A spin-6 Bose gas with collision energies 6, 2, 3, 0, 0, 1, 5: bounds for all particle numbers

N bosons of spin f = 6 share one spatial mode, so each has 13 states. With n_F the number of pairs of total spin F = 0, 2, 4, 6, 8, 10, 12,
H = 6 n₀ + 2 n₂ + 3 n₄ + n₁₀ + 5 n₁₂.
Bound the ground-state energy E_N for every N, and the energy per pair e = lim 2E_N/N².

Bounds are rounded outwards (lower ones down, upper ones up), and the certificate's constant and x_F terms down. Gaps and percentages come from the printed numbers, and pair fractions are rounded to sum to 1.

The energy per pair is linear in the fractions x_F of pairs with each F, and any condensate bounds it from above. In one Zeeman state the x_F are squared Clebsch–Gordan coefficients, and the energies are about 5 for |6⟩, 3.087 for |5⟩, 2.301 for |4⟩, 1.998 for |3⟩, 2.448 for |2⟩, 2.406 for |1⟩ and 2.711 for |0⟩. The lowest has x = (0, 0, 0, 84/323, 24/133, 1485/7429, 1100/3059). Among all superpositions of two Zeeman states, the following have the two lowest interior minima. The state √p |4⟩ + √(1 − p) |−3⟩ has at most (7040/3059) p² + 1.9979 (1 − p)² + 2.1363 p(1 − p), which is at most 1.599 at p = 0.43. The state √p |6⟩ + √(1 − p) |−3⟩ has at most 5 p² + 1.9979 (1 − p)² + (6596/5681) p(1 − p), which is at most 1.654 at p = 0.243. Varying all 13 amplitudes gives e ≤ 1.529, with x ≈ (0, 0.144, 0.002, 0.126, 0.307, 0.217, 0.204).

For k = 1, …, 12, the rank-k multipole's square, N + 2 Σ R_k(F) n_F with the 6j symbol R_k(F) = 13{6 6 F; 6 6 k}, isn't negative. So G_k = Σ R_k(F) x_F ≥ −1/(N − 1), which tends to 0. Minimizing over the x_F under such conditions bounds e from below. Start from e ≥ 0 at x₆ = 1, and each time impose the violated one that gains most. Only the closest runners-up are named, and bounds come from the unrounded minima.
1. G₅ = (−5236 x₀ − 578 x₂ + 2320 x₄ − 903 x₆ − 930 x₈ + 1749 x₁₀ + 484 x₁₂)/5236 is −0.172 there. Imposing G₅ ≥ 0 gives e ≥ 0.340, at x₆ = 583/884 and x₁₀ = 301/884. In its place, G₁ (which was −0.50) would give 0.315, G₂ (which was −0.14) would give 0.294 and G₄ (which was −0.27) would give no gain.
2. G₂ = (770 x₀ + 609 x₂ + 280 x₄ − 105 x₆ − 370 x₈ − 275 x₁₀ + 484 x₁₂)/770 is −11/52 there. Imposing G₂ ≥ 0 gives e ≥ 0.756, at x₂ ≈ 0.222, x₆ ≈ 0.465 and x₁₀ ≈ 0.313. In its place, G₁ (which was −0.22) would give 0.346, G₄ (which was −0.19) would give 0.343 and G₈ (which was −0.18) would give 0.343.
3. G₁ = (−42 x₀ − 39 x₂ − 32 x₄ − 21 x₆ − 6 x₈ + 13 x₁₀ + 36 x₁₂)/42 is −0.34 there. Imposing G₁ ≥ 0 gives e ≥ 1.416, at x₆ = 176/323, x₁₀ = 84/391 and x₁₂ = 105/437. In its place, G₈ (which was −0.22) would give 0.984.
4. G₈ = (49742 x₀ − 23902 x₂ + 17461 x₄ − 16485 x₆ + 18657 x₈ + 6193 x₁₀ + 121 x₁₂)/49742 is −0.153 there. Imposing G₈ ≥ 0 gives e ≥ 1.492, at x₂ ≈ 0.243, x₈ ≈ 0.136, x₁₀ ≈ 0.524 and x₁₂ ≈ 0.097. In its place, G₄ (which was −0.10) would give 1.439.
5. G₃ = (−308 x₀ − 184 x₂ + 19 x₄ + 140 x₆ + 58 x₈ − 132 x₁₀ + 121 x₁₂)/308 is −0.306 there. Imposing G₃ ≥ 0 gives e ≥ 1.504, at x₂ ≈ 0.139, x₆ ≈ 0.167, x₈ ≈ 0.237, x₁₀ ≈ 0.264 and x₁₂ ≈ 0.193. In its place, G₁₀ (which was −0.066) would give 1.499.
All 12 now hold. As Σ x_F = 1,
6 x₀ + 2 x₂ + 3 x₄ + x₁₀ + 5 x₁₂ ≥ 1.5044 + 3.122 G₂ + 1.768 G₁ + 0.6418 G₈ + 0.03946 G₃ + 2.5392 x₀ + 1.4796 x₄,
so for every N, 1.5044 N(N − 1) − 5.57126 N ≤ 2E_N ≤ 1.529 N(N − 1). This certificate is rounded.

Unrounded, the best condensate has, for k ≤ 8, G₁ ≈ 0, G₂ ≈ 0, G₃ ≈ 0.016, G₄ ≈ 0.16, G₅ ≈ 0, G₆ ≈ 0.020, G₇ ≈ 0.13, G₈ ≈ 0.033. With its energy rounded up to 1.529, the excess of 0.0246 over 1.5044 comes from the certificate's terms (multiplier times value in the unrounded state), led by 0.6418·0.0325 for G₈ (85%), 1.4796·0.00176 for x₄ (11%) and 0.03946·0.0162 for G₃ (3%). The other 1% is rounding.

Any q of the bosons have at least the q-particle ground energy, so that energy per pair also bounds e. It can be taken for the plain H, or after subtracting the best multiples of the G_k.
q | levels | e ≥, plain | e ≥, with G_k | gap | time
2 | 7 | 0.000 | 1.504 | 4.6% | 2 ms
3 | 25 | 0.000 | 1.504 | 4.6% | 0.1 s
4 | 86 | 0.297 | 1.504 | 4.6% | 0.4 s
6 | 676 | 0.852 | 1.504 | 4.6% | 6 s
Gaps are shares of 27/13 − 1.529, the gain over the mean pair energy. So 1.504 ≤ e ≤ 1.529. With the energy capped at that upper bound, the linear program proves that the optimal condensate has x₀ ≤ 0.010 and a spin per boson, √(42 G₁), of at most 0.76.

At finite N, the bounds on E_N are:
N | ≥ (same certificate) | ≥ (linear program at this N) | ≤ (diagonalization) | ≤ (condensate)
4 | −2.2 | 0.0 | 1.8 | 9.2
5 | 1.1 | 2.2 | 6.9 | 15.3
6 | 5.8 | 6.3 | 12.8 | 23.0
8 | 19.8 | 20.0 | 29.9 | 42.9
9 | 29.0 | 29.1 | 40.2 | 55.1